# A lower bound from local energies: one N–O π bond and two lone pairs of nitrosomethane

Nitrosomethane (CH₃NO, SMILES CN=O). Its heavy atoms lie in the xy plane. Bond lengths in Å: N–O 1.21. We keep 6 electrons in 4 atom-centred combinations of RHF/cc-pVDZ orbitals, and freeze the other 18. They are 1 = sp(N), 2 = pz(N), 3 = pz(O), 4 = p(O). Only the Coulomb integrals (pp|qq) and the larger exchange integrals (pq|pq) are kept, and the mean field of the others is included in h.

H = Σ h_pq E_pq + ½ Σ (pq|rs) (E_pq E_rs − δ_qr E_ps), where E_pq = a†_p↑ a_q↑ + a†_p↓ a_q↓. It is defined by these rounded integrals, in units of 10 millihartree, with h_pq = h_qp and (pq|rs) = (qp|rs) = (rs|pq). Any others are zero.
h11 = −302, h22 = −286, h33 = −315, h44 = −316, h14 = 10, h23 = −17
(11|11) = 80, (11|22) = 66, (11|33) = 34, (11|44) = 34, (22|22) = 74, (22|33) = 39, (22|44) = 38, (33|33) = 80, (33|44) = 72, (44|44) = 79
(12|12) = 8, (34|34) = 4

Proved bounds are rounded outwards, and the gaps between them come from the printed numbers. Means, estimates and other approximate numbers below are rounded one at a time, so a list of them can miss its exact total in the last digit, and one that shows as zero may just be small. The bounds and gains that are used to compare choices come from unrounded coefficients, so a proof with rounded ones can differ from them. Choices that are combined are tuned again together, so their gains do not simply add.

The aim is to bound the lowest energy E with three up and three down electrons from below, using only a guess at the sizes of the ground state's amplitudes.

## A trial state

For an upper bound use a Gutzwiller state ψ. Start from the determinant with these molecular orbitals, given as unnormalized combinations of orbitals 1 to 4:
two electrons in each of (1, 0, 0, 0), (0, 7, 10, 0) and (0, 0, 0, 1)
Expand it in occupations of the original orbitals, and multiply each term by g_p for every doubly occupied p, with g = (1, 0.6, 0.6, 1).
Let z1 be the number of electrons in orbital 1 minus one, m1 its up electrons minus its down electrons, and so on. Summing exactly over the determinants of ψ gives, after rounding,
⟨z⟩ ≈ (1.00, −0.19, 0.19, 1.00)
⟨z²⟩ ≈ (1.00, 0.31, 0.31, 1.00)
The off-diagonal elements of h contribute −29.832 to its energy and the rest of H −1086.559, both rounded up, so E ≤ −1116.39.

## One square for each pair of determinants

Choose any positive number u_I for each determinant I. If H connects I and J by the element t, take the vector v = u_J |I⟩ ± u_I |J⟩, with the sign of t. The nonnegative operator |t| v v†/(u_I u_J) has that same element, and has |t| u_J/u_I and |t| u_I/u_J on its diagonal. Subtracting one of these for every such pair leaves a diagonal operator, with the values
e_I = H_II − Σ_J |H_IJ| u_J/u_I, summed over J ≠ I.
So E is at least the lowest of these local energies, which is Barta's inequality. The off-diagonal elements of H are the h_pq, for an electron that moves between p and q, and the exchange integrals (pq|pq), for two opposite spins that change places or a pair that moves. Measure the local energies from −1095, the lowest H_II, and write a determinant by what each orbital holds.

Taking every u = 1 gives Gershgorin's bound.

The lowest local energies are those of these determinants, and of any with the same sum:
|2↑↓2⟩: 0 − 2·17 = −34
|2↑2↓⟩: 3 − 17 − 10 = −24
|2022⟩: 20 − 2·17 − 8 = −22
So E ≥ −1095 − 34 = −1129. The mean local energy, weighted by u², is about 1.94.
That mean is the energy of u itself when the signs are ignored, so no choice of u can give a bound above it.

## Improving the guess

Raising u for a determinant raises its own local energy and lowers its neighbours'. So u should grow where the local energy is lowest. Take u to be a product of factors g^f, like a Jastrow factor, where each f is a simple function of the occupations. These are the families to try:
- each orbital's charge: z1, z2, z3, z4
- Gutzwiller factors: z1², z2², z3², z4²
- spins across the strong hops: m1 m4, m2 m3
- charges across the strong hops: z1 z4, z2 z3
- both ends of a strong hop charged: z1² z4², z2² z3²
- other pairs of charges: z1 z2, z1 z3, z2 z4, z3 z4
- other coupled spins: m1 m2, m3 m4
A family is promising if it accounts for much of the variation in the local energy. So each round shows the share of its variance, weighted by u², that a least-squares fit gains from the family. But the bound depends only on the lowest local energies, so a family helps only if it tells those determinants from their neighbours. The last column is the lowest local energy with that family added, when all the g are tuned to make it highest (computed, not proved). We take the best by that column, for up to four rounds. After each choice we tune the g with a preference for values near 1, round them, and then adjust them in steps of 0.01 to raise the bound. That preference, as well as the rounding, can leave the bound below the value in the table.

## Round 1

| family | share of the variance | lowest local energy |
| --- | --- | --- |
| each orbital's charge | 57% | −34.0 |
| Gutzwiller factors | 47% | −28.5 |
| spins across the strong hops | 30% | −28.5 |
| charges across the strong hops | 52% | −26.0 |
| both ends of a strong hop charged | 27% | −28.5 |
| other pairs of charges | 31% | −34.0 |
| other coupled spins | 9% | −34.0 |

Take charges across the strong hops. Tuning, rounding and adjusting the g gives
u = 3.12^(z1 z4) · 1.31^(z2 z3)

The lowest local energies are those of these determinants, and of any with the same sum, where the ratios are shown rounded:
|2↑↓2⟩: 0 − 34·0.76336 ≈ −25.95
|2022⟩: 20 − 34·1.310 − 8·0.176 ≈ −25.95
|0222⟩: 82 − 20·3.120 − 8·5.672 ≈ −25.78
So E ≥ −1095 − 25.96 = −1120.96. The mean local energy, weighted by u², is about −12.52.

## Round 2

| family | share of the variance | lowest local energy |
| --- | --- | --- |
| each orbital's charge | 54% | −21.6 |
| Gutzwiller factors | 30% | −25.7 |
| spins across the strong hops | 23% | −25.7 |
| both ends of a strong hop charged | 25% | −25.7 |
| other pairs of charges | 46% | −21.9 |
| other coupled spins | 4% | −26.0 |

Take each orbital's charge. Tuning, rounding and adjusting the g gives
u = 1.89^(z1 z4) · 1.65^(z2 z3) · 1.45^(z1) · 0.57^(z2) · 0.78^(z3) · 1.53^(z4)

The lowest local energies are those of these determinants, and of any with the same sum, where the ratios are shown rounded:
|2↑↓2⟩: 0 − 17·0.8293 − 17·0.4429 ≈ −21.63
|2022⟩: 20 − 34·1.2058 − 8·0.1178 ≈ −21.94
|0222⟩: 82 − 8·8.491 − 20·1.791 ≈ −21.75
So E ≥ −1095 − 21.94 = −1116.94. The mean local energy, weighted by u², is about −18.28.

## Round 3

| family | share of the variance | lowest local energy |
| --- | --- | --- |
| Gutzwiller factors | 7% | −21.6 |
| spins across the strong hops | 0% | −21.6 |
| both ends of a strong hop charged | 4% | −21.6 |
| other pairs of charges | 31% | −21.6 |
| other coupled spins | 29% | −21.6 |

None of these beats the previous table's best by more than 2 millihartree, so stop.

## Where the slack is

The bound is about 0.55 below the upper bound. In ψ the squares account for 0.31 of that, and local energies above the lowest for 0.24. A perfect u would give about −1116.59 (computed, not proved), which is the lowest energy if every off-diagonal element of H is made negative. That is E itself, to these digits, so the fermions' signs cost nothing here.

## Result

So −1116.94 ≤ E ≤ −1116.39 is proved for this Hamiltonian. The window is 0.55 wide (about 5.5 millihartree). Diagonalizing in floating point gives E ≈ −1116.59, which isn't part of the proof.

# The same method for 8 electrons in 6 orbitals of the cyanomethyl anion

The cyanomethyl anion (C₂H₂N⁻, SMILES N#C[CH2-], with its heavy atoms numbered from the left). Its heavy atoms lie in the xy plane. Bond lengths in Å: N–C2 1.18; C2–C3 1.35. We keep 8 electrons in 6 atom-centred combinations of RHF/cc-pVDZ orbitals, and freeze the other 14. They are 1 = sp(N), 2 = pz(N), 3 = pz(C2), 4 = p(N), 5 = p(C2), 6 = p(C3). Only the Coulomb integrals (pp|qq) and the larger exchange integrals (pq|pq) are kept, and the mean field of the others is included in h.

H = Σ h_pq E_pq + ½ Σ (pq|rs) (E_pq E_rs − δ_qr E_ps), where E_pq = a†_p↑ a_q↑ + a†_p↓ a_q↓. It is defined by these rounded integrals, in units of 5 millihartree, with h_pq = h_qp and (pq|rs) = (qp|rs) = (rs|pq). Any others are zero.
h11 = −693, h22 = −665, h33 = −532, h44 = −662, h55 = −535, h66 = −378, h23 = −42, h45 = −41, h46 = 10, h56 = −32
(11|11) = 149, (11|22) = 128, (11|33) = 64, (11|44) = 127, (11|55) = 63, (11|66) = 36, (22|22) = 144, (22|33) = 76, (22|44) = 128, (22|55) = 73, (22|66) = 41, (33|33) = 126, (33|44) = 74, (33|55) = 114, (33|66) = 63, (44|44) = 142, (44|55) = 75, (44|66) = 41, (55|55) = 128, (55|66) = 65, (66|66) = 111
(12|12) = 18, (14|14) = 18, (24|24) = 7, (35|35) = 7

The aim is to bound the lowest energy E with four up and four down electrons from below, using only a guess at the sizes of the ground state's amplitudes.

## A trial state

For an upper bound use a Gutzwiller state ψ. Start from the determinant with these molecular orbitals, given as unnormalized combinations of orbitals 1 to 6:
two electrons in each of (1, 0, 0, 0, 0, 0), (0, 20, 17, 0, 0, 0), (0, 0, 0, 20, 11, −1) and (0, 0, 0, −3, 7, 20)
Expand it in occupations of the original orbitals, and multiply each term by g_p for every doubly occupied p, with g = (1, 0.7, 0.7, 0.6, 0.9, 0.65).
Summing exactly over the determinants of ψ gives, after rounding,
⟨z⟩ ≈ (1.00, 0.11, −0.11, 0.37, −0.01, 0.64)
⟨z²⟩ ≈ (1.00, 0.34, 0.34, 0.47, 0.42, 0.67)
The off-diagonal elements of h contribute −189.036 to its energy and the rest of H −2415.276, both rounded up, so E ≤ −2604.31.

## One square for each pair of determinants

The off-diagonal elements of H are the h_pq, for an electron that moves between p and q, and the exchange integrals (pq|pq), for two opposite spins that change places or a pair that moves. Measure the local energies from −2458, the lowest H_II, and write a determinant by what each orbital holds.

Taking every u = 1 gives Gershgorin's bound.

The lowest local energies are those of these determinants, and of any with the same sum:
|2↑↓↑↓2⟩: 0 − 2·42 − 2·41 − 32 − 10 = −208
|2↑↓↓↑2⟩: 14 − 2·42 − 2·41 − 32 − 2·7 − 10 = −208
|202202⟩: 40 − 2·42 − 2·41 − 2·32 − 18 − 2·7 = −222
So E ≥ −2458 − 222 = −2680. The mean local energy, weighted by u², is about −21.38.

## Improving the guess

Take u to be a product of factors g^f, like a Jastrow factor, where each f is a simple function of the occupations. These are the families to try:
- each orbital's charge: z1, z2, z3, z4, z5, z6
- Gutzwiller factors: z1², z2², z3², z4², z5², z6²
- spins across the strong hops: m2 m3, m4 m5, m5 m6
- charges across the strong hops: z2 z3, z4 z5, z5 z6
- both ends of a strong hop charged: z2² z3², z4² z5², z5² z6²
- other pairs of charges: z1 z2, z1 z4, z2 z4, z2 z5, z3 z4, z3 z5
- other coupled spins: m1 m2, m1 m4, m2 m4, m3 m5, m4 m6
The last column is the lowest local energy with that family added, when all the g are tuned to make it highest (computed, not proved).

## Round 1

| family | share of the variance | lowest local energy |
| --- | --- | --- |
| each orbital's charge | 66% | −191.1 |
| Gutzwiller factors | 24% | −198.8 |
| spins across the strong hops | 13% | −208.8 |
| charges across the strong hops | 25% | −205.5 |
| both ends of a strong hop charged | 11% | −212.0 |
| other pairs of charges | 29% | −207.8 |
| other coupled spins | 2% | −222.0 |

Take each orbital's charge. Tuning, rounding and adjusting the g gives
u = 0.99^(z2) · 0.98^(z3) · 0.93^(z4) · 0.78^(z5) · 1.43^(z6)

The lowest local energies are those of these determinants, and of any with the same sum, where the ratios are shown rounded:
|2↑↓↑↓2⟩: 0 − 41·1.1923 − 42·1.0102 − 42·0.9899 − 41·0.8387 − 32·0.5455 − 10·0.6503 ≈ −191.23
|2↑↓↓↑2⟩: 14 − 41·1.1923 − 42·1.0102 − 42·0.9899 − 41·0.8387 − 32·0.5455 − 14·1.0000 − 10·0.6503 ≈ −191.23
|2↑↓2↑↓⟩: 26 − 32·1.8333 − 42·1.0102 − 42·0.9899 − 41·0.8387 − 32·0.5455 − 10·1.5376 − 7·1.0000 ≈ −190.89
So E ≥ −2458 − 191.24 = −2649.24. The mean local energy, weighted by u², is about −34.81.

## Round 2

| family | share of the variance | lowest local energy |
| --- | --- | --- |
| Gutzwiller factors | 8% | −181.0 |
| spins across the strong hops | 10% | −182.6 |
| charges across the strong hops | 4% | −183.7 |
| both ends of a strong hop charged | 4% | −182.1 |
| other pairs of charges | 16% | −191.1 |
| other coupled spins | 1% | −189.0 |

Take Gutzwiller factors. Tuning, rounding and adjusting the g gives
u = 2.02^(z1) · 0.73^(z2) · 0.71^(z3) · 0.82^(z4) · 0.72^(z5) · 1.61^(z6) · 0.97^(z2²) · 0.97^(z3²) · 0.95^(z4²) · 0.99^(z5²) · 0.8^(z6²)

The lowest local energies are those of these determinants, and of any with the same sum, where the ratios are shown rounded:
|2↑↓2↓↑⟩: 19 − 32·1.7710 − 42·0.9674 − 42·0.9151 − 41·0.9150 − 10·1.6534 − 32·0.3542 ≈ −182.12
|2↑↓2↑↓⟩: 26 − 32·1.7710 − 42·0.9674 − 42·0.9151 − 41·0.9150 − 10·1.6534 − 32·0.3542 − 7·1.0000 ≈ −182.12
|220022⟩: 36 − 82·1.21094 − 84·1.03369 − 20·0.67015 − 7·1.26178 − 7·0.97242 − 18·0.16479 ≈ −182.14
So E ≥ −2458 − 182.14 = −2640.14. The mean local energy, weighted by u², is about −85.57.

## Round 3

| family | share of the variance | lowest local energy |
| --- | --- | --- |
| spins across the strong hops | 23% | −181.0 |
| charges across the strong hops | 15% | −175.9 |
| both ends of a strong hop charged | 4% | −181.0 |
| other pairs of charges | 35% | −155.6 |
| other coupled spins | 3% | −181.0 |

Take other pairs of charges. Tuning, rounding and adjusting the g gives
u = 2.19^(z1) · 0.82^(z2) · 0.52^(z3) · 1.09^(z4) · 0.7^(z5) · 1.42^(z6) · 0.86^(z2²) · 0.87^(z3²) · 0.8^(z4²) · 0.96^(z5²) · 0.81^(z6²) · 0.8^(z1 z2) · 0.9^(z1 z4) · 1.03^(z2 z4) · 1.31^(z2 z5) · 1.39^(z3 z4) · 1.23^(z3 z5)

The lowest local energies are those of these determinants, and of any with the same sum, where the ratios are shown rounded:
|2↑↓↑↓2⟩: 0 − 41·1.0763 − 42·0.9439 − 42·0.5931 − 41·0.5480 − 32·0.5842 − 10·0.6823 ≈ −156.67
|2↑↓↓↑2⟩: 14 − 41·1.0763 − 42·0.9439 − 42·0.5931 − 41·0.5480 − 32·0.5842 − 14·1.0000 − 10·0.6823 ≈ −156.67
|2↑↓2↑↓⟩: 26 − 32·1.5774 − 41·0.8563 − 42·0.8004 − 42·0.6994 − 10·1.4656 − 32·0.3833 − 7·1.0000 ≈ −156.50
So E ≥ −2458 − 156.67 = −2614.67. The mean local energy, weighted by u², is about −97.76.

## Round 4

| family | share of the variance | lowest local energy |
| --- | --- | --- |
| spins across the strong hops | 32% | −155.5 |
| charges across the strong hops | 11% | −154.9 |
| both ends of a strong hop charged | 5% | −155.5 |
| other coupled spins | 8% | −155.6 |

Take charges across the strong hops. Tuning, rounding and adjusting the g gives
u = 1.85^(z1) · 0.89^(z2) · 0.59^(z3) · 0.88^(z4) · 0.84^(z5) · 1.42^(z6) · 0.7^(z2²) · 0.7^(z3²) · 0.83^(z4²) · 0.76^(z5²) · 0.79^(z6²) · 0.83^(z1 z2) · 1.05^(z1 z4) · 0.97^(z2 z4) · 0.99^(z2 z5) · 1.29^(z3 z4) · 0.92^(z3 z5) · 0.65^(z2 z3) · 0.83^(z4 z5) · 0.77^(z5 z6)

The lowest local energies are those of these determinants, and of any with the same sum, where the ratios are shown rounded:
|2↑↓↑↓2⟩: 0 − 41·1.0857 − 42·0.9438 − 42·0.6021 − 41·0.5320 − 32·0.5691 − 10·0.6837 ≈ −156.30
|2↑↓↓↑2⟩: 14 − 41·1.0857 − 42·0.9438 − 42·0.6021 − 41·0.5320 − 32·0.5691 − 14·1.0000 − 10·0.6837 ≈ −156.30
|2↑↓2↑↓⟩: 26 − 32·1.58811 − 41·0.83242 − 42·0.80073 − 42·0.70971 − 10·1.46273 − 32·0.38284 − 7·1.00000 ≈ −156.27
So E ≥ −2458 − 156.31 = −2614.31. The mean local energy, weighted by u², is about −105.23.

## Where the slack is

The bound is about 10.00 below the upper bound. In ψ the squares account for 6.53 of that, and local energies above the lowest for 3.47. A perfect u would give about −2608.88 (computed, not proved), which is the lowest energy if every off-diagonal element of H is made negative. The rest of the way to E is the price of ignoring the signs, which can't all be favourable around every loop of moves.

## Result

So −2614.31 ≤ E ≤ −2604.31 is proved for this Hamiltonian. The window is 10.00 wide (about 50 millihartree). Diagonalizing in floating point gives E ≈ −2608.79, which isn't part of the proof.